Certifying the spin gap of a C₁₂H₁₂ non-Kekulé diradical with one square in the Pariser–Parr–Pople model

The molecule is C₁₂H₁₂, with the SMILES [CH2]C([CH2])=CC=CC1=CC(C=C)=C1. Its 12 carbons, numbered in that order, have one π orbital each, and the 12 bonds are 1–2–3, 4–5–…–11, 2–4, 7–12 and 9–12. The Hamiltonian is H = −t Σ hᵢⱼ + U Σ nᵢ↑nᵢ↓ + Σ Vᵢⱼ(nᵢ − 1)(nⱼ − 1), where hᵢⱼ = Σσ (c†ᵢσ cⱼσ + h.c.) hops along a bond. Here t = 2.4 eV and U = 11.26 eV. The geometry is idealized as flat, with bonds of 1.4 Å, regular rings, radial bonds from the rings and 120° angles in the chains; 1–2–4–5, 2–4–5–6, 4–5–6–7, 5–6–7–8 and 12–9–10–11 are trans. The last sum has each pair of atoms once. At r Å apart, Vᵢⱼ is Ohno's form U/√(1 + (Ur/14.4)²) rounded to 0.01 eV, which at the shortest distances gives 7.59 eV at 1.40 Å, 6.11 eV at 1.98 Å and 5.25 eV at 2.425 Å.

For 12 π electrons in this finite lattice model, E(S) is the lowest energy with total spin S. Which spin lies lowest, and by how much?

Bounds are rounded outwards (lower ones down, upper ones up). Gaps and ratios come from the rounded numbers.

The Hückel levels are ±5.5213, ±4.5554, ±3.3941, ±2.4000, ±0.7773 and 0 (twice) eV, so 12 free electrons leave an open shell, with two in the two orbitals at 0 eV. That level is spanned by |1⟩ − |3⟩ and |8⟩ − |12⟩, which share no atom. Atoms 1, 3, 4, 6, 8, 10 and 12 form one sublattice, against five in the other, so Ovchinnikov's rule suggests S = 1. The table has the first four of the seven possible spins.

S | multiplets | free electrons | E(S) ≤ (Lanczos vector)
0 | 226,512 | −33.30 | −23.568
1 | 382,239 | −33.30 | −23.620
2 | 196,625 | −31.74 | −22.525
3 | 44,044 | −26.94 | −18.921

The trial states suggest Δ = E(0) − E(1) ≈ 0.052 eV, but a positive lower bound on Δ needs a lower bound on E(0) above −23.620 eV. We minimize ⟨H⟩ over moments for which ⟨A†B⟩ is a positive semidefinite matrix, and verify the dual solution in interval arithmetic. The sector enters as ⟨A†Z⟩ = 0 for Z = Σnᵢ − 12 and the total Sᶻ − S and S⁺, which annihilate a multiplet's top state. Moments are averaged over particle–hole conjugation. Rung 0 draws A and B from 1, cᵢσ, nᵢ, nᵢ↑nᵢ↓, cᵢ↑cᵢ↓ and the spins Sᵢ, and each later rung adds a family, all together with adjoints, spin-rotated images and i ↔ j.

rung | added | moments | seconds | E(0) ≥ | E(1) ≥ | Δ ≥ | Δ ≤
0 | – | 311 and 552 | 0.5 | −33.297 | −33.297 | −9.677 | 9.729
1 | nᵢ↓cᵢ↑ on the 12 atoms | 408 and 750 | 0.7 | −28.334 | −28.073 | −4.714 | 4.505
2 | c†ᵢσ cⱼσ′ and cᵢσ cⱼσ′ on the 12 bonds | 873 and 1860 | 5.1 | −25.687 | −25.333 | −2.067 | 1.765
3 | Sᶻᵢcⱼ↑ + S⁻ᵢcⱼ↓ on the 12 bonds | 1215 and 2544 | 9.9 | −24.886 | −24.672 | −1.266 | 1.104
4 | nᵢcⱼ↑ on the 12 bonds | 1761 and 3649 | 29 | −24.479 | −24.365 | −0.859 | 0.797

No rung proves Δ > 0: the last leaves 0.911 eV between the bounds on E(0), which is 18 times the expected gap. The differences of each rung's two lower bounds, −0.261, −0.354, −0.214 and −0.114 eV from rung 1 on, are only estimates, and rungs 1, 2, 3 and 4 have the sign opposite to the trial states'.

Fixing Sᶻ = 0 alone could never prove this order, since the triplet has such a component too. At rung 2 the bound with no condition on the spin is −25.716 eV, against −25.687 eV for S = 0.

Some uncertified moments at rung 4, beside the trial states', are:

moment | S = 0, optimum | S = 0, trial | S = 1, optimum | S = 1, trial
⟨Sᶻ₁⟩ | 0.000 | 0.000 | 0.288 | 0.302
⟨Sᶻ₂⟩ | 0.000 | 0.000 | −0.061 | −0.072
⟨Sᶻ₃⟩ | 0.000 | 0.000 | 0.282 | 0.294
⟨Sᶻ₄⟩ | 0.000 | 0.000 | 0.065 | 0.074
⟨Sᶻ₅⟩ | 0.000 | 0.000 | −0.023 | −0.050
⟨Sᶻ₆⟩ | 0.000 | 0.000 | 0.039 | 0.067
⟨Sᶻ₇⟩ | 0.000 | 0.000 | −0.022 | −0.063
⟨Sᶻ₈⟩ | 0.000 | 0.000 | 0.216 | 0.274
⟨h₁₂⟩ | 1.174 | 1.214 | 1.175 | 1.204
⟨h₂₃⟩ | 1.184 | 1.237 | 1.187 | 1.225
⟨h₂₄⟩ | 0.865 | 0.707 | 0.852 | 0.744
⟨h₄₅⟩ | 1.429 | 1.538 | 1.406 | 1.498
⟨h₅₆⟩ | 1.038 | 0.898 | 1.060 | 0.945
⟨h₆₇⟩ | 1.315 | 1.400 | 1.286 | 1.361
⟨h₇₈⟩ | 0.804 | 0.730 | 0.818 | 0.743
⟨h₇,₁₂⟩ | 0.817 | 0.734 | 0.830 | 0.756
electrons per orbital at −2.4000 | 1.911 | 1.890 | 1.906 | 1.893
electrons per orbital at −0.7773 | 1.750 | 1.766 | 1.698 | 1.720
electrons per orbital at 0.0000 | 1.000 | 1.000 | 1.000 | 1.000
electrons per orbital at 0.7773 | 0.250 | 0.234 | 0.302 | 0.280

For the plain Hubbard model on the same graph, in units of t, the first rungs give these lower bounds on Δ.

model | E(1) ≤ | E(0) ≤ | difference | rung 1 | rung 2 | rung 3
Hubbard, U = 1t | −11.357 | −11.353 | 0.004 | −0.353 | −0.325 | −0.129
Hubbard, U = 2t | −9.304 | −9.285 | 0.019 | −0.758 | −0.695 | −0.266
Hubbard, U = 4t | −6.465 | −6.399 | 0.066 | −1.238 | −1.115 | −0.420